The best order of 6 unequal inverse-square repellers in a linear harmonic trap

6 classical particles move on the x axis: 2 of kind A (charge q = 1, trap energy 2x²), 3 of kind B (charge q = 2, trap energy x²) and 1 of kind C (charge q = 3, trap energy 1.5x²). A pair at distance r adds qq′/r². Find the order in the ground state, and enclose its energy E₀.

Bounds, including the cost of other orders, are rounded outwards (lower ones down, upper ones up), and the closest rival's energy down and its slack up. Percentages come from the printed bounds.

Clusters first. Write each trap energy as kx²/2. The k total 17, so Lagrange's identity bounds the trap energy below by Σ_pairs kk′r²/34, and each pair can be minimized alone.
pair | number | energy | best r | minimum
AA | 1 | (8/17)r² + 1/r² | 1.207 | 1.37199
AB | 6 | (4/17)r² + 2/r² | 1.707 | 1.37199
AC | 2 | (6/17)r² + 3/r² | 1.707 | 2.05798
BB | 3 | (2/17)r² + 4/r² | 2.415 | 1.37199
BC | 3 | (3/17)r² + 6/r² | 2.415 | 2.05798
So E₀ ≥ 24.00. The sum of a triple's three such pair energies has the minimum (certified as below) AAB 4.651 (×3), AAC 6.244 (×1), BAB 4.339 (×6), BAC 5.796 (×6), BBB 5.041 (×1), BCB 6.544 (×3). Each pair lies in 4 triples, and dividing the total by 4 gives E₀ ≥ 26.42. The 15 clusters of 4, divided by 6, give 30.17. The 6 clusters of 5, divided by 4, give 33.70.

In a fixed order each pair energy is convex in x′ − x, so it lies above its tangent at trial positions, a constant force 2qq′/r³. The particles then decouple. With G the net force on one from the others, minimizing kx²/2 − Gx gives E ≥ E_trial − Σ (kx − G)²/(2k) for that whole order. Take BBAACB at −2.6, −1.4, −0.5, 0.2, 1.2, 2.6. For each later particle, a row gives the distance, the pair energy and the force on that particle.
B₁ | 1.2, 2.778, 4.63 | 2.1, 0.454, 0.432 | 2.8, 0.255, 0.182 | 3.8, 0.416, 0.219 | 5.2, 0.148, 0.057
B₂ | 0.9, 2.469, 5.487 | 1.6, 0.781, 0.977 | 2.6, 0.888, 0.683 | 4, 0.25, 0.125
A₃ | 0.7, 2.041, 5.831 | 1.7, 1.038, 1.221 | 3.1, 0.208, 0.134
A₄ | 1, 3, 6 | 2.4, 0.347, 0.289
C₅ | 1.4, 3.061, 4.373
particle | G | kx | slack
B₁ | −5.52 | −5.2 | 0.026
B₂ | −2.642 | −2.8 | 0.0062
A₃ | −1.267 | −2 | 0.067
A₄ | 0.701 | 0.8 | 0.0012
C₅ | 3.75 | 3.6 | 0.0038
B₆ | 4.978 | 5.2 | 0.012
The rows' pair energies sum to 4.051 + 4.388 + 3.287 + 3.347 + 3.061, and the trap adds 18.220. The minimum for BBAACB is therefore in [36.23, 36.36].

trial for BBAACB | lower | upper | gap/E₀
equal spacing 1 from −2.6, matched to the equilibrium | −9 | 40 | 135%
equilibrium rounded to 0.1 | 36.23 | 36.36 | 0.36%
equilibrium rounded to 0.01 | 36.3289 | 36.3372 | 0.023%
equilibrium rounded to 0.001 | 36.33650 | 36.33668 | 0.00050%
Measured from the final upper bound, the cluster bounds leave 34%, 27%, 17% and 7.3%.

The closest rival, BBAABC, taken at −2.61, −1.39, −0.48, 0.2, 1.06, 2.34, has the unbalanced forces −0.041, 0.107, −0.081, −0.165, 0.248, −0.088, so it can't go below its energy less its slack, 37.253 − 0.025 = 37.228. Certifying all 30 orders (up to reflection) at their equilibria, in interval arithmetic, took 0.04 s. The table has the lowest 14 and the highest two.
rank | order | spacings | E, at least
1 | BBAACB | 1.23, 0.91, 0.69, 1.00, 1.38 | 36.33666
2 | BBAABC | 1.22, 0.91, 0.68, 0.87, 1.27 | 37.252
3 | BBBAAC | 1.19, 1.05, 0.82, 0.69, 1.14 | 38.37
4 | BAACBB | 1.10, 0.70, 0.92, 1.18, 1.20 | 38.67
5 | BACABB | 1.11, 0.93, 0.93, 0.91, 1.21 | 38.68
6 | BBABAC | 1.21, 0.90, 0.81, 0.81, 1.13 | 38.84
7 | BABACB | 1.09, 0.81, 0.82, 0.99, 1.36 | 38.85
8 | BAABCB | 1.10, 0.69, 0.81, 1.14, 1.35 | 39.22
9 | BABABC | 1.09, 0.81, 0.81, 0.86, 1.26 | 39.79
10 | BAABBC | 1.09, 0.69, 0.80, 1.01, 1.24 | 40.16
11 | BABCAB | 1.08, 0.80, 1.08, 0.91, 1.09 | 41.72
12 | BABBAC | 1.07, 0.80, 0.96, 0.80, 1.12 | 41.79
13 | ACABBB | 0.94, 0.94, 0.83, 1.04, 1.18 | 43.53
14 | ABACBB | 0.83, 0.84, 0.92, 1.17, 1.19 | 43.78
29 | ABBCBA | 0.79, 0.95, 1.05, 1.07, 0.79 | 53.80
30 | ABBBCA | 0.79, 0.94, 0.93, 1.06, 0.90 | 53.94
The first equilibrium's energy is at most 36.33667. So 36.33666 ≤ E₀ ≤ 36.33667, and the ground state is BBAACB. Any inequivalent order costs at least 0.91 more, about 2.5% of E₀.